Relaxation of a shock in a biased exclusion process with up to 2 particles a site

A particle hops from a site with a to a neighbour with b at rate u(a)v(b) times 25/26 to the right and 1/26 to the left, where u(1…2) = 2, 1 and v(0…1) = 1, 4. Detailed balance makes minus the generator similar to a symmetric H = Σhᵢ on the infinite chain. Bound Δ, the infimum of its positive spectrum over finite changes to the empty chain, the full chain and the kink that is empty on the left and full on the right.

All bounds are rounded outwards (lower ones down, upper ones up). The percentage width comes from the printed bounds, as does the percentage after “at least”, which is rounded down.

By occupations, minus the generator has these nonzero blocks on one bond:
01 10: [[1,−1], [−25,25]]/13, eigenvalues 0, 2
02 11 20: [[1,−1,0], [−200,208,−8], [0,−25,25]]/26, characteristic polynomial x(676x² − 6084x + 5033), eigenvalues 0, 0.922, 8.08
12 21: [[2,−2], [−50,50]]/13, eigenvalues 0, 4
The largest eigenvalue of any block is at most 81/10. The slowest blocks on two bonds are
001 010 100: [[1,−1,0], [−25,26,−1], [0,−25,25]]/13, eigenvalues 0, 21/13, 31/13
002 011 020 101 110 200: [[1,−1,0,0,0,0], [−200,210,−8,−2,0,0], [0,−25,26,0,−1,0], [0,−50,0,52,−2,0], [0,0,−200,−50,258,−8], [0,0,0,0,−25,25]]/26, eigenvalues 0, 0.893, 0.961, 1.96, 8.18, …
012 021 102 111 120 201 210: [[6,−4,−2,0,0,0,0], [−100,101,0,−1,0,0,0], [−50,0,51,−1,0,0,0], [0,−200,−200,416,−8,−8,0], [0,0,0,−25,29,0,−4], [0,0,0,−25,0,27,−2], [0,0,0,0,−100,−50,150]]/26, eigenvalues 0, 0.900, 1.06, 2.01, 4.02, …
022 112 121 202 211 220: [[1,−1,0,0,0,0], [−200,212,−4,−8,0,0], [0,−100,104,0,−4,0], [0,−25,0,26,−1,0], [0,0,−100,−200,308,−8], [0,0,0,0,−25,25]]/26, eigenvalues 0, 0.904, 0.961, 3.80, 8.36, …
122 212 221: [[2,−2,0], [−50,52,−2], [0,−50,50]]/13, eigenvalues 0, 42/13, 62/13

Upper bounds. A lone particle or hole has the band w(1 − (5/13)cos k), with w = 2 or 4, so Δ ≤ 16/13. A kink's sector has exactly one zero mode, so by min–max the second level of any truncation is at least Δ. The configurations …0022…, …001122…, …0010122…, …002022…, …0012122… give [[1,−1,0,0,0], [−200,214,−2,−8,−4], [0,−50,58,0,0], [0,−25,0,27,0], [0,−100,0,0,110]]/26, whose lowest level is about 0.000234 and whose second is at most 0.998. A droplet, a few particles in the empty chain or holes in the full one, has no zero mode, so its first level counts. It is taken up to translation, at k = 0. Keeping more and more configurations:
sector of | configurations kept | Δ ≤ | seconds, including any abandoned larger truncations
…0022… | 5, 19, 147 | 0.998, 0.914, 0.880 | 0.7
…00122… | 6, 22, 164 | 1.69, 0.918, 0.882 | 0.7
…00200… | 3, 5, 9, 15, 31 | 0.86768, 0.867487, 0.867486, 0.867486, 0.867486 | 0.04
…002100… | 8, 19, 53, 134, 526 | 0.961, 0.957, 0.957, 0.957, 0.957 | 1
…22022… | 3, 5, 9, 15, 31 | 0.891, 0.891, 0.891, 0.891, 0.891 | 0.04
…220122… | 8, 19, 53, 134, 526 | 0.980, 0.980, 0.980, 0.980, 0.980 | 1

Lower bounds. Let εₘ be the least nonzero level of m consecutive terms with open ends. Terms more than 1 apart commute, so their products are ≥ 0, and ‖h‖ ≤ 8.1. Squaring the block and adding its translates, as Knabe did, then gives Δ ≥ (mεₘ − 8.1)/(m − 1), which no length below makes positive. Gosset and Mozgunov's weights j(m + 1 − j) on the terms give (28/27)(ε₆ − 243/280) at m = 6. More flexibly, a semidefinite program makes Σᵢⱼhᵢhⱼ/(m − |i − j|) − γΣhᵢ/m + Y⊗1 − 1⊗Y ≥ 0 on the block, where Y acts on the excited states of m − 1 terms, within each class of strings that they connect. Over all translates Y cancels and only distant products are missing, so H² ≥ γH and Δ ≥ γ.
m | largest matrix | εₘ ≥ | particles in it | Gosset–Mozgunov | unknowns in Y | γ | seconds
2 | 7 | 0.8930 | 2 | none | 5 | 0.773 | 0.03
3 | 19 | 0.8824 | 2 | none | 57 | 0.8653 | 0.06
4 | 51 | 0.8774 | 2 | none | 513 | 0.86713 | 0.2
5 | 141 | 0.8746 | 2 | none | 4355 | 0.867455 | 21
6 | 393 | 0.8728 | 2 | 0.00512 | – | not run | 0.5

What mattered at m = 4. Each version of that inequality is limited by a worst block state (uncertified), whose products at distance 0, 1, … add up to about the best γ, in units of its energy. With Y = 0 it has 14, 37, 36, 13% of its energy on successive terms, whereas Y forces equal shares.
version | % of its energy in the leading parts of h, by particles n on the bond | products by distance | γ
Y = 0 | n = 2: 97, n = 3: 3 | 1.133, −0.314, 0.0002, ≈0 | 0.819
no products beyond distance 1 | n = 2: 98, n = 3: 1, n = 1: 1 | 1.026, −0.182 | 0.843
full | n = 2: 97, n = 1: 3 | 0.986, −0.120, 0.0004, 0.0001 | 0.86713

So 0.867455 ≤ Δ ≤ 0.867486, a width of 0.0036% of the upper bound. The sector of …00200… therefore has a level at least 29% below the lone particle's and hole's bands.